Temple and Schur bounds for Ni₅ as a triangular bipyramid

All 5 sites are Ni²⁺ (s = 1). H = Σ J Sᵢ·Sⱼ over 9 bonds (model values, cm⁻¹):
J = 12 on 1–2, 1–3, 2–3
J = 4 on 1–4, 1–5, 2–4, 3–5
J = 3 on 2–5, 3–4
Bound E(S), the lowest energy of total spin S, and find the ground state's spin.

Bounds are rounded outwards (lower ones down, upper ones up), and the squared elements w and the terms of Schur's sum are rounded up. Errors and differences come from the printed numbers.

With S(…) summing spins, H is H₀ = 12 S₁·S₃ + 12 S(1,3)·S₂ + 4 S(1,2,3)·S(4,5) plus V = −S₂·S₅ − S₃·S₄. If S(1,3), S(1,2,3) and S(4,5) have spins a, b and c, H₀ has Kambe's levels ε = 4 b(b+1) − 2 c(c+1) + 2 S(S+1) − 36. Piece by piece,
  −S₂·S₅ ≥ −1×1 = −1
  −S₃·S₄ ≥ −1×1 = −1
So V ≥ −1 − 1 = −2.

By Weyl, a sector's nth level is at least its nth ε − 2; ρ is this bound for n = 2. Its first Kambe state has ⟨H⟩ = η ≥ E, where each bond of V adds J × projection factors × the dot product of the groups it joins. V's squared elements w to other states follow from 6j symbols, and only nonzero ones are listed. Temple gives E ≥ η − Σw/(ρ − η) if η < ρ. The Schur complement gives E ≥ L if L < ρ and Σ w/(ε − 2 − L) ≤ η − L.

S = 0, 6 multiplets: (a, b, c) = (1, 0, 0) at ε = −36, (0, 1, 1) at −32, (1, 1, 1) at −32, (2, 1, 1) at −32, …
  η = −36 + 0 + 0 = −36, and ρ = −34.
  To (0, 1, 1) at −32: w < 0.4445
  To (1, 1, 1) at −32: w = (−2×1 − 1)²×1/3 = 3
  To (2, 1, 1) at −32: w < 0.5556
  Temple: E ≥ −36 − 4.0001/2 ≥ −38.001.
  Schur: L = −37.237 works, as 0.4445/3.237 + 3/3.237 + 0.5556/3.237 ≤ 0.1374 + 0.9268 + 0.1717 = 1.2359 ≤ 1.237.

S = 1, 15 multiplets: (a, b, c) = (1, 0, 1) at ε = −36, (0, 1, 2) at −36, (1, 1, 2) at −36, (2, 1, 2) at −36, …
  η = −36 + 0 + 0 = −36. The lowest ε is degenerate, so Weyl's E ≥ −38 stands.

S = 2, 15 multiplets: (a, b, c) = (1, 0, 2) at ε = −36, (0, 1, 2) at −28, (1, 1, 2) at −28, (2, 1, 2) at −28, …
  η = −36 + 0 + 0 = −36, and ρ = −30.
  To (0, 1, 2) at −28: w < 0.33334
  To (1, 1, 2) at −28: w = (−2×1 + 1)²×1/4 = 0.25
  To (2, 1, 2) at −28: w < 0.41667
  To (0, 1, 1) at −20: w < 0.11112
  To (1, 1, 1) at −20: w = (−2×1 − 1)²×1/12 = 0.75
  To (2, 1, 1) at −20: w < 0.13889
  Temple: E ≥ −36 − 2.00002/6 ≥ −36.334.
  Schur: L = −36.231 works, as 0.33334/6.231 + 0.25/6.231 + 0.41667/6.231 + 0.11112/14.231 + 0.75/14.231 + 0.13889/14.231 ≤ 0.0535 + 0.04013 + 0.06688 + 0.00781 + 0.05271 + 0.00976 = 0.23079 ≤ 0.231.

Diagonalization certifies −36.7457 ≤ E(0) ≤ −36.7456. Errors from that upper end, relative to η − E ≈ −36 + 36.7456 = 0.7456, with Schur and Ritz keeping the lowest Kambe states exactly:
  Weyl: ≥ −38 (168%)
  Temple: ≥ −38.001 (168%)
  1 state: ≥ −37.237 (66%), ≤ −36 (100%)
  4 states: ≥ −36.7503 (0.63%), ≤ −36.732 (1.8%)
Second-order perturbation theory, −36 − 0.4445/4 − 3/4 − 0.5556/4 ≈ −37.000, is too low by 34% of η − E.

For other spins Weyl gives E(3) ≥ −18 from (0, 1, 2), E(4) ≥ 14 from (1, 2, 2), E(5) ≥ 58 from (2, 3, 2). That leaves S = 0 and 1 open. With every sector diagonalized, E(1) ≤ −37.1428 and any other spin has E ≥ −36.7457, so 1 is lowest, by at least 0.3971 cm⁻¹.